Two-dimensional C⁴⁺ in a cavity of radius 0.15: a lower bound from the local energy, built term by term

Electrons 1 and 2 move in the xy plane around a fixed nucleus of charge 6. Their distances from it are a and b, and from each other u, and ∇ acts on the coordinates of both. A hard wall confines them to a ≤ 0.15 and b ≤ 0.15. E is the ground-state energy. In atomic units
  H = −∇²/2 + V, with V = −6/a − 6/b + 1/u.
A large variational calculation gives E ≈ −53.962 (computed). The task is to prove a lower bound without a basis set.

The configurations are |a − b| ≤ u ≤ a + b, with a ≤ 0.15 and b ≤ 0.15. The cosines of the triangle's angles at 1, 2 and the nucleus are c₁ = (a² + u² − b²)/(2au), c₂ = (b² + u² − a²)/(2bu) and c = (a² + b² − u²)/(2ab). The lowest state is unique and has no nodes, so it is a function of a, b and u that is symmetric in a and b. With Δ = ∇²,
  |∇a|² = 1, |∇b|² = 1, |∇u|² = 2, ∇a·∇b = 0, ∇a·∇u = c₁, ∇b·∇u = c₂, Δa = 1/a, Δb = 1/b, Δu = 2/u.

The local energy of φ = exp(−S) is
  W = Hφ/φ = V + ΔS/2 − |∇S|²/2.
For any state ψ of this form, integration by parts gives ⟨ψ|H − W|ψ⟩ = ∫|∇ψ − ψ∇φ/φ|²/2 ≥ 0, so E ≥ inf W (Barta's inequality). Here S must be finite inside the region. It may have cusps, but no kink across a surface, which would add a delta function to W. W is concave in the coefficients of S, so optimizing them is a convex problem with one constraint for each configuration, and only a few constraints are active. Adding a multiple of f to S changes W at the rate Δf/2 − ∇S·∇f. It can raise the best bound by at most its coefficient times the sum of these rates, weighted by the active constraints' Lagrange multipliers. Limits are for ε → 0⁺. Where W diverges, the constraint is that its leading coefficient is not negative, and the rates are those of that coefficient. The rates use the printed coefficients. Multipliers and optimized values are only computed. The multipliers add up to 1, apart from those where W diverges, and negligible ones are left out. “Proved” means that W ≥ the bound, with its denominators cleared, was verified rigorously for all configurations by Bernstein subdivision. Proved bounds are rounded down, and the gaps and their percentages come from the bounds and E as printed.

Start with S = α(a + b) + βu + γ(ln(0.0225 − a²) + ln(0.0225 − b²)), for which
  W = (α − 12)/(2a) + (α − 12)/(2b) + (β + 1)/u − β² − 2γ/(9/400 − a²) − 2γa²/(9/400 − a²)² − 2γ/(9/400 − b²) − 2γb²/(9/400 − b²)² − (α − 2γa/(0.0225 − a²))²/2 − (α − 2γb/(0.0225 − b²))²/2 − βc₁(α − 2γa/(0.0225 − a²)) − βc₂(α − 2γb/(0.0225 − b²)).
With γ = −0.5, β = −0.5 and α = 12, E ≥ −103 is proved, which leaves a gap of 49 to the computed E.
At the optimum, the active constraints are:
  (1) a = 0.088, b = 0.088, u = 0.073 (49° apart as seen from the nucleus): multiplier 1
  (2) a = 0.1 + ε, b = ε, u = 0.1 (electron 2 at the nucleus, in line on the same side of the nucleus): εW → α/2 − 6, multiplier 46
Constraint (1) lies on a = b, where
  W = −β²(4b² − u²)/(4b²) + (α − 12)/b + (β + 1)/u − 1600γ/(9 − 400b²) − 640000γb²/(9 − 400b²)² − (α + 0.5βu/b − 800γb/(9 − 400b²))².

Each new term comes from a scan of simple ones, with constants sized from the variational wave function. Every candidate in turn is added, with all the coefficients roughly optimized, and one is picked by how much of the gap it closes, with a penalty for a long Δf. The other candidates shown are sampled afterwards, favouring those that gain, but leaving out any that beat it or nearly tie. Pairs of the candidates shown are tried too, though some may be skipped. A pair is kept only if it looks clearly better than those tried that include the term picked and have no tiny coefficient. The search also tries dropping a term that it added earlier, or changing any constant in it. These tries are reported only when they are adopted.

Round 1. About 120 candidates are tried for a term δf, including these:
  f = ln(0.2 + a) + ln(0.2 + b), Δf = 1/(a(0.2 + a)) − 1/(0.2 + a)² + 1/(b(0.2 + b)) − 1/(0.2 + b)².
  f = au/(0.05 + a + b + u) + bu/(0.05 + a + b + u).
  f = a⁴ + b⁴, Δf = 16a² + 16b².
One more from the sample is left out, because its weighted sum of rates is unreliable.
With all the coefficients optimized again:
  f | rates at (1), (2) | weighted sum | best δ | bound
  ln(0.2 + a) + ln(0.2 + b) | −96, 2.5 | 19 | 2.5 | −62
  au/(0.05 + a + b + u) + bu/(0.05 + a + b + u) | −4.9, 0.12 | 0.62 | no gain (meaning under about 1% of what is left to gain)
  a⁴ + b⁴ | 0.027, 0 | 0.027 | 570 | −88
Keep ln(0.2 + a) + ln(0.2 + b), so that S = α(a + b) + βu + γ(ln(0.0225 − a²) + ln(0.0225 − b²)) + δ(ln(0.2 + a) + ln(0.2 + b)).
With δ = 2.5, γ = −0.999, β = −0.26 and α = −0.3, E ≥ −62.6 is proved, which leaves a gap of 8.6.
At the optimum, the active constraints are:
  (1) a = 0.0936, b = 0.0163, u = 0.0773 (in line on the same side of the nucleus): multiplier 0.789
  (2) a = 0.042, b = 0.042, u = 0.084 (in line on opposite sides of the nucleus): multiplier 0.21
  (3) a = 0.144, b = 0.144, u = 0.051 (20° apart as seen from the nucleus): multiplier 0.001
Constraint (2) lies on a = b, u = 2b, where
  W = (2α + β − 23)/(2b) + δ/(b(0.2 + b)) − δ/(0.2 + b)² − 1600γ/(9 − 400b²) − 640000γb²/(9 − 400b²)² − (α + β + δ/(0.2 + b) − 800γb/(9 − 400b²))².

Round 2. About 120 candidates are tried for a term ηf, including these:
  f = (b − u)²/(0.2 + a) + (a − u)²/(0.2 + b).
  f = b²/(0.1 + a + u)² + a²/(0.1 + b + u)².
  f = (b − u)²/(0.05 + a) + (a − u)²/(0.05 + b).
  f = ln(0.1 + u), Δf = 2/(u(0.1 + u)) − 2/(0.1 + u)².
  f = a²b², Δf = 4a² + 4b².
With all the coefficients optimized again:
  f | rates at (1), (2), (3) | weighted sum | best η | bound
  (b − u)²/(0.2 + a) + (a − u)²/(0.2 + b) | 12, −3.8, −96 | 8.6 | 0.26 | −60.6
  b²/(0.1 + a + u)² + a²/(0.1 + b + u)² | −110, 35, −360 | −80 | −0.049 | −59.8
  (b − u)²/(0.05 + a) + (a − u)²/(0.05 + b) | 19, −18, −130 | 11 | 0.13 | −61.2
  ln(0.1 + u) | −7.3, −120, −310 | −31 | −0.15 | −59.3
  a²b² | 0.013, 0.0030, −1.9 | 0.0090 | 44 | −62.2
Keep ln(0.1 + u), so that S = α(a + b) + βu + γ(ln(0.0225 − a²) + ln(0.0225 − b²)) + δ(ln(0.2 + a) + ln(0.2 + b)) + η ln(0.1 + u).
With η = −0.15, δ = 2.5, γ = −0.994, β = 0.5 and α = −0.36, E ≥ −59.4 is proved, which leaves a gap of 5.4.
At the optimum, the active constraints are:
  (1) a = 0.0641, b = 0.0143, u = 0.0498 (in line on the same side of the nucleus): multiplier 0.67
  (2) a = 0.066, b = 0.066, u = 0.132 (in line on opposite sides of the nucleus): multiplier 0.27
  (3) a = 0.125, b = 0.125, u = 0.25 (in line on opposite sides of the nucleus): multiplier 0.06

Round 3. About 120 candidates are tried for a term ζf, including these:
  f = ln(0.1 + a − b + u) + ln(0.1 − a + b + u).
  f = a³ + b³, Δf = 9a + 9b.
  f = (a − b)²/(0.03 + u)², Δf = 2(a − b)/(a(0.03 + u)²) − 2(a − b)/(b(0.03 + u)²) + 4/(0.03 + u)² − 4(a − b)²/(u(0.03 + u)³) + 8(a − b)(c₂ − c₁)/(0.03 + u)³ + 12(a − b)²/(0.03 + u)⁴.
  f = abu/(0.5 + a + b + u)².
  f = abu, Δf = 2ab/u + au/b + bu/a + 2ac₂ + 2bc₁.
  f = (b − u)²/(0.2 + a) + (a − u)²/(0.2 + b).
With all the coefficients optimized again:
  f | rates at (1), (2), (3) | weighted sum | best ζ | bound
  ln(0.1 + a − b + u) + ln(0.1 − a + b + u) | 310, −290, −510 | 99 | 0.032 | −56.7
  a³ + b³ | 0.153, 0.173, −2.96 | −0.028 | −3.2 | −59.2
  (a − b)²/(0.03 + u)² | −740, 76, 26 | −470 | −0.0072 | −56.5
  abu/(0.5 + a + b + u)² | 0.043, −0.30, −2.5 | −0.20 | −2.4 | −59.0
  abu | 0.031, −0.12, −3.5 | −0.22 | −2.1 | −59.0
  (b − u)²/(0.2 + a) + (a − u)²/(0.2 + b) | 18, −11, −53 | 5.9 | 0.089 | −59.0
Keep (a − b)²/(0.03 + u)², so that S = α(a + b) + βu + γ(ln(0.0225 − a²) + ln(0.0225 − b²)) + δ(ln(0.2 + a) + ln(0.2 + b)) + η ln(0.1 + u) + ζ(a − b)²/(0.03 + u)².
With ζ = −0.007, η = −0.113, δ = 2.36, γ = −0.995, β = 0.23 and α = 0.2, E ≥ −56.6 is proved, which leaves a gap of 2.6.
At the optimum, the active constraints are:
  (1) a = 0.0829, b = 0.0173, u = 0.0763 (62° apart as seen from the nucleus): multiplier 0.67
  (2) a = 0.027, b = 0.027, u = 0.018 (39° apart as seen from the nucleus): multiplier 0.16
  (3) a = 0.084, b = 0.034, u = 0.118 (in line on opposite sides of the nucleus): multiplier 0.12
  (4) a = 0.125, b = 0.125, u = 0.25 (in line on opposite sides of the nucleus): multiplier 0.05
  (5) a = ε + ε², b = ε², u = ε (both at the nucleus, in line on the same side of the nucleus): ε²W → α/2 + 5δ/2 − 6, multiplier 2.1

Round 4. About 110 candidates are tried for a term κf, including these:
  f = (a − b)²/(0.1 + u), Δf = 2(a − b)/(a(0.1 + u)) − 2(a − b)/(b(0.1 + u)) + 4/(0.1 + u) − 2(a − b)²/(u(0.1 + u)²) + 4(a − b)(c₂ − c₁)/(0.1 + u)² + 4(a − b)²/(0.1 + u)³.
  f = (a² − b²)²/(0.03 + u), Δf = 8a²/(0.03 + u) + 8b²/(0.03 + u) − 2(a² − b²)²/(u(0.03 + u)²) − 8ac₁(a² − b²)/(0.03 + u)² + 8bc₂(a² − b²)/(0.03 + u)² + 4(a² − b²)²/(0.03 + u)³.
  f = (a − b)²/(0.1 + u)², Δf = 2(a − b)/(a(0.1 + u)²) − 2(a − b)/(b(0.1 + u)²) + 4/(0.1 + u)² − 4(a − b)²/(u(0.1 + u)³) + 8(a − b)(c₂ − c₁)/(0.1 + u)³ + 12(a − b)²/(0.1 + u)⁴.
  f = (b − u)²/(0.05 + a) + (a − u)²/(0.05 + b).
  f = u/(0.03 + a + b), Δf = 2/(u(0.03 + a + b)) − 2(c₁ + c₂)/(0.03 + a + b)² − u/(a(0.03 + a + b)²) − u/(b(0.03 + a + b)²) + 4u/(0.03 + a + b)³.
  f = (a − b)²/(0.03 + u), Δf = 2(a − b)/(a(0.03 + u)) − 2(a − b)/(b(0.03 + u)) + 4/(0.03 + u) − 2(a − b)²/(u(0.03 + u)²) + 4(a − b)(c₂ − c₁)/(0.03 + u)² + 4(a − b)²/(0.03 + u)³.
With all the coefficients optimized again:
  f | rates at (1), (2), (3), (4), (5) | weighted sum | best κ | bound
  (a − b)²/(0.1 + u) | −14, 17, 4.2, 5.7, 0 | −5.9 | −0.043 | −56.37
  (a² − b²)²/(0.03 + u) | −0.18, 0.12, 0.044, 0.45, 0 | −0.074 | −1.4 | −56.44
  (a − b)²/(0.1 + u)² | −89, 140, 30, 16, 0 | −33 | −0.015 | −56.23
  (b − u)²/(0.05 + a) + (a − u)²/(0.05 + b) | 21, 43, −30, −83, 0 | 13 | 0.013 | −56.34
  u/(0.03 + a + b) | 3.3, 510, −120, −47, 0 | 67 | 0.0075 | −56.07
  (a − b)²/(0.03 + u) | −24, 42, 7.9, 7.1, 0 | −8.1 | −0.043 | −56.33
Keep u/(0.03 + a + b), so that S = α(a + b) + βu + γ(ln(0.0225 − a²) + ln(0.0225 − b²)) + δ(ln(0.2 + a) + ln(0.2 + b)) + η ln(0.1 + u) + ζ(a − b)²/(0.03 + u)² + κu/(0.03 + a + b).
With κ = 0.007, ζ = −0.007, η = −0.12, δ = 2.34, γ = −0.994, β = 0.206 and α = 0.32, E ≥ −56.2 is proved, which leaves a gap of 2.2.
At the optimum, the active constraints are:
  (1) a = 0.085, b = 0.0156, u = 0.0808 (69° apart as seen from the nucleus): multiplier 0.627
  (2) a = 0.082, b = 0.026, u = 0.108 (in line on opposite sides of the nucleus): multiplier 0.26
  (3) a = 0.034, b = 0.034, u = 0.016 (27° apart as seen from the nucleus): multiplier 0.09
  (4) a = 0.1312, b = 0.1312, u = 0.0062 (3° apart as seen from the nucleus): multiplier 0.02
  (5) a = 0.124, b = 0.124, u = 0.248 (in line on opposite sides of the nucleus): multiplier 0.003

Round 5. About 70 candidates are tried for a term νf, including these:
  f = 1/(0.5 + a + b + u), Δf = −1/(a(0.5 + a + b + u)²) − 1/(b(0.5 + a + b + u)²) − 2/(u(0.5 + a + b + u)²) + 4(2 + c₁ + c₂)/(0.5 + a + b + u)³.
  f = abu/(0.2 + a + b + u)².
  f = (a − b)²/(0.1 + u)².
  f = ab/(0.3 + a + b)², Δf = a/(b(0.3 + a + b)²) + b/(a(0.3 + a + b)²) − 6a/(0.3 + a + b)³ − 6b/(0.3 + a + b)³ + 12ab/(0.3 + a + b)⁴.
With all the coefficients optimized again:
  f | rates at (1), (2), (3), (4), (5) | weighted sum | best ν | bound
  1/(0.5 + a + b + u) | 13, 76, −150, −83, 170 | 13 | 0.022 | −55.85
  abu/(0.2 + a + b + u)² | 0.41, −0.039, 0.62, 11, −4.0 | 0.51 | 0.54 | −55.87
  (a − b)²/(0.1 + u)² | −99, 23, 150, 180, 17 | −39 | −0.017 | −55.70
  ab/(0.3 + a + b)² | 5.9, −1.1, −1.8, −25, −19 | 2.7 | 0.060 | −55.97
Keep (a − b)²/(0.1 + u)², so that S = α(a + b) + βu + γ(ln(0.0225 − a²) + ln(0.0225 − b²)) + δ(ln(0.2 + a) + ln(0.2 + b)) + η ln(0.1 + u) + ζ(a − b)²/(0.03 + u)² + κu/(0.03 + a + b) + ν(a − b)²/(0.1 + u)².
With ν = −0.02, κ = 0.008, ζ = −0.0023, η = −0.115, δ = 2.3, γ = −0.9923, β = 0.146 and α = 0.5, E ≥ −55.77 is proved, which leaves a gap of 1.8.

In all, S = 0.5(a + b) + 0.146u − 0.9923(ln(0.0225 − a²) + ln(0.0225 − b²)) + 2.3(ln(0.2 + a) + ln(0.2 + b)) − 0.115 ln(0.1 + u) − 0.0023(a − b)²/(0.03 + u)² + 0.008u/(0.03 + a + b) − 0.02(a − b)²/(0.1 + u)²
gives E ≥ −55.77. The gap is 3.7% of the first one. Optimized, all the terms give −55.70, and leaving out one that was added earlier would give:
  without ln(0.2 + a) + ln(0.2 + b): −98
  without ln(0.1 + u): −59.7
  without (a − b)²/(0.03 + u)²: −55.95
  without u/(0.03 + a + b): −56.2